Temple and Lehmann bounds for the exponential well in the s wave

In the continuum in three dimensions, H = −∇² + V(r) (ħ = 1, mass ½), with V(r) = −25e^(−r). Bound the lowest level E with ℓ = 0, using N-term polynomials in r times r e^(−2r) or in r² times r e^(−1.25r²) as reduced radial functions. Errors are relative to the binding energy.

Bounds are rounded outwards (lower ones down, upper ones up), and Temple's parameter ρ is rounded down. Errors and the gap come from the printed numbers.

Temple's bound, E ≥ ⟨H⟩ − σ²/(ρ − ⟨H⟩) with σ² = ⟨H²⟩ − ⟨H⟩², follows from (H − E)(H − ρ) ≥ 0. It needs a ρ above ⟨H⟩ and no higher than the rest of this sector's spectrum. Interval arithmetic shows V ≥ −1.702 − 0.074529/sinh²(0.91r) − 17.23946861 sech²(0.91r). That Pöschl–Teller potential, a constant plus α²s(s − 1)/sinh²(αr) − α²b(b + 1) sech²(αr) with α = 0.91, s = 0.9 and b = 4.09, adds −α²(b − s − 2n)² to that constant for n nodes. It therefore has its second level at −1.702 − (0.91·1.19)² ≈ −2.875, so take ρ = −2.9. For reference, node counting gives −9.166499 < E < −9.166498. The tables give the N-term Ritz upper bound, that state's variance and Temple bound, and Lehmann's lower bound. Brackets give errors from the middle of the node count's interval.

For u = r e^(−2r), Hu/u = 4/r − 4 − 25e^(−r). ⟨1/r⟩ = 2 and ⟨e^(−r)⟩ = 0.512, so ⟨H⟩ ≈ −8.80000. The square is 16/r² − 32/r + 16 − 200e^(−r)/r + 200e^(−r) + 625e^(−2r), so ⟨H²⟩ ≈ 128.000 − 64.000 + 16.000 − 256.000 + 102.400 + 185.185 ≈ 111.585 and σ² ≈ 34.145. Temple subtracts 34.145/5.9000 ≈ 5.787.
With u normalized and ru added, the matrices of 1, H and H² are S ≈ [[1, 0.75], [0.75, 0.75]], H ≈ [[−8.8, −6.68], [−6.68, −5.144]] and G ≈ [[111.585, 44.4326], [44.4326, 51.2004]]. From the unrounded entries, Ritz's equation is λ² + 9.19467λ + 3.43893 ≈ 0. Lehmann's bound, the best Temple bound in the span, is the root below ρ of det(G − ρH − λ(H − ρS)), here λ² − 87.7634λ − 898.027 ≈ 0.
N | Ritz | its σ² | its Temple bound | Lehmann
1 | −8.80 (4.0%) | 34.15 | −14.59 (59%) | −14.59 (59%)
2 | −8.80 (4.0%) | 30.2 | −13.92 (52%) | −9.257 (0.99%)
3 | −9.075 (1.0%) | 4.62 | −9.83 (7.2%) | −9.220 (0.58%)
4 | −9.1587 (0.085%) | 0.199 | −9.191 (0.27%) | −9.185 (0.20%)
6 | −9.1648 (0.019%) | 0.511 | −9.247 (0.88%) | −9.177 (0.11%)
8 | −9.16634 (0.0017%) | 0.0255 | −9.1705 (0.044%) | −9.16690 (0.0044%)
At N = 8 (40 ms), the Ritz state's innermost 1% of probability carries 81% of σ², and its outermost 1% carries 4%. The node count's ρ = −2.54 would take Lehmann's bound to −9.16686 (0.0039%).

For u = r e^(−1.25r²), Hu/u = 7.5 − 6.25r² − 25e^(−r). ⟨r²⟩ = 3/5 = 0.6 and ⟨e^(−r)⟩ ≈ 0.5114693, so ⟨H⟩ ≈ −9.036733. The square is 56.25 − 93.75r² + 39.0625r⁴ − 375e^(−r) + 312.5r²e^(−r) + 625e^(−2r), so ⟨H²⟩ ≈ 56.250 − 56.250 + 23.438 − 191.801 + 75.780 + 176.776 ≈ 84.193 and σ² ≈ 2.530. Temple subtracts 2.530/6.137 ≈ 0.4123.
Adding r²u gives S ≈ [[1, 0.6], [0.6, 0.6]], H ≈ [[−9.03673, −5.31242], [−5.31242, −3.36722]] and G ≈ [[84.1927, 49.8463], [49.8463, 31.6392]]. From the unrounded entries, Ritz's equation is λ² + 10.0598λ + 9.19523 ≈ 0. Lehmann's is λ² + 6.29501λ − 29.6338 ≈ 0.
N | Ritz | its σ² | its Temple bound | Lehmann
1 | −9.03 (1.5%) | 2.53 | −9.45 (3.1%) | −9.45 (3.1%)
2 | −9.04 (1.4%) | 2.43 | −9.44 (3.0%) | −9.44 (3.0%)
3 | −9.149 (0.19%) | 0.714 | −9.264 (1.1%) | −9.249 (0.90%)
4 | −9.153 (0.15%) | 0.551 | −9.242 (0.82%) | −9.235 (0.75%)
6 | −9.1637 (0.031%) | 0.198 | −9.196 (0.32%) | −9.194 (0.30%)
8 | −9.16555 (0.010%) | 0.0932 | −9.181 (0.16%) | −9.180 (0.15%)
At N = 8 (0.8 s), the Ritz state's innermost 1% of probability carries 36% of σ², and its outermost 1% carries 7%.

With ρ = −2.9, the tables give at best −9.16690 ≤ E ≤ −9.16634, a gap of 0.0061%.